A trapped electron with 48 nuclei, in a field

An electron spin 1/2 has H = 1000 Sᶻ + Σ A S·I (model values, MHz) with 12 × ³⁹K (I = 3/2, A = 50), 12 × ¹⁹F (I = 1/2, A = 40) and 24 × ¹⁹F (I = 1/2, A = 4). Bound the lowest energy E at M = Sᶻ + Σ Iᶻ = −51/2, −1/2 and 21/2.

Bounds are rounded outwards (lower ones down, upper ones up), and the pieces' minima and the coefficients in Hψ/ψ are rounded down. Gains and percentages come from the printed bounds.

A star of bonds has no sign problem, so by Perron–Frobenius each group's total spin K is maximal in the lowest state, K = (18, 6, 12). Give each a piece A S·K + βSᶻ − μm, with m = Sᶻ + Kᶻ. These sum to H − μM if Σβ = 1000 + 2μ, and then E ≥ μM + the sum of their minima. Their lower Breit–Rabi levels are −A/4 − μm − ½√(A²(K+½)² + 2Aβm + β²), or AK/2 ± β/2 − μm in the stretched states m = ±(K+½). With μ = 0, β = (529, 428, 43) gives E ≥ −730.347 − 341.325 − 46.566 = −1118.238 at every M.

Barta's bound is E ≥ min Hψ/ψ for any ψ > 0, with the off-diagonal elements made negative. View a group as 2K qubits with n up, and take ψ = Π zⁿ. To the diagonal energy, flip-flops add −Σ|A|z(2K − n)/2 with the electron up, and −Σ|A|n/(2z) with it down.

M = −51/2. The basis state Sᶻ = −1/2, Kᶻ = (−7, −6, −12) gives E ≤ −(1000 − 50×7 − 40×6 − 4×12)/2 = −181. With μ = −21 the minima are:
  A = 50, β = 701, at m = −19/2: −12.5 − 199.5 − ½√(925² − 665950 + 701²) ≥ −624.637
  A = 40, β = 225, at m = −7/2: −10 − 73.5 − ½√(260² − 63000 + 225²) ≥ −201.000
  A = 4, β = 32, at m = −23/2: −1 − 241.5 − ½√(50² − 2944 + 32²) ≥ −254.542
So E ≥ −624.637 − 201.000 − 254.542 + 535.5 = −544.679. With z = (0.56, 0.4, 0.03), Hψ/ψ is at least:
  electron up, Σn = 10: −695.44 + 39n₁ + 28n₂ + 2.06n₃, least at (0, 0, 10): −674.84
  electron down, Σn = 11: 94 − 69.643n₁ − 70n₂ − 68.667n₃, least at (0, 11, 0): −676
So E ≥ −676 by Barta. Diagonalizing 144 states certifies [−524.30, −524.29], with ⟨Kᶻ⟩ ≈ (−9.46, −3.93, −11.96).

M = −1/2. The basis state Sᶻ = −1/2, Kᶻ = (18, −6, −12) gives E ≤ −(1000 + 50×18 − 40×6 − 4×12)/2 = −806. With μ = −12 the minima are:
  A = 50, β = 677, at m = 19/2: −12.5 + 114 − ½√(925² + 643150 + 677²) ≥ −597.983
  A = 40, β = 253, at m = 5/2: −10 + 30 − ½√(260² + 50600 + 253²) ≥ −193.430
  A = 4, β = 46, at m = −25/2 (stretched): 24 − 23 − 150 ≥ −149.000
So E ≥ −597.983 − 193.430 − 149.000 + 6 = −934.413. With z = (1.67, 1, 1), Hψ/ψ is at least:
  electron up, Σn = 35: −1885 + 66.75n₁ + 40n₂ + 4n₃, least at (0, 11, 24): −1349
  electron down, Σn = 36: 94 − 39.971n₁ − 40n₂ − 4n₃, least at (24, 12, 0): −1345.304
So E ≥ −1349 by Barta. Diagonalizing 649 states certifies [−922.046, −922.045], with ⟨Kᶻ⟩ ≈ (9.63, 2.22, −11.94).

M = 21/2. The basis state Sᶻ = −1/2, Kᶻ = (18, 5, −12) gives E ≤ −(1000 + 50×18 + 40×5 − 4×12)/2 = −1026. With μ = −10.75 the minima are:
  A = 50, β = 661, at m = 33/2: −12.5 + 177.375 − ½√(925² + 1090650 + 661²) ≥ −607.006
  A = 40, β = 269, at m = 11/2: −10 + 59.125 − ½√(260² + 118360 + 269²) ≥ −205.002
  A = 4, β = 48.5, at m = −25/2 (stretched): 24 − 24.25 − 134.375 ≥ −134.625
So E ≥ −607.006 − 205.002 − 134.625 − 112.875 = −1059.508. With z = (2.8, 3.8, 1), Hψ/ψ is at least:
  electron up, Σn = 46: −3574 + 95n₁ + 96n₂ + 4n₃, least at (22, 0, 24): −1388
  electron down, Σn = 47: 94 − 33.929n₁ − 25.264n₂ − 4n₃, least at (36, 11, 0): −1405.348
So E ≥ −1405.348 by Barta. Diagonalizing 529 states certifies [−1048.4944, −1048.4943], with ⟨Kᶻ⟩ ≈ (17.32, 5.66, −11.99).

Each bound's distance from the upper end of E's enclosure, relative to that end's gain below the basis state. The last two bounds optimize a log ψ that is quadratic in the n's:
M | gain | pieces | Barta | quadratic, lower | quadratic, upper
−51/2 | 343.29 | 5.9% | 44% | −524.35 (0.017%) | −524.29 (<0.01%)
−1/2 | 116.045 | 11% | 368% | −922.61 (0.49%) | −922.045 (<0.01%)
21/2 | 22.4943 | 49% | 1586% | −1075.50 (120%) | −1048.4920 (0.010%)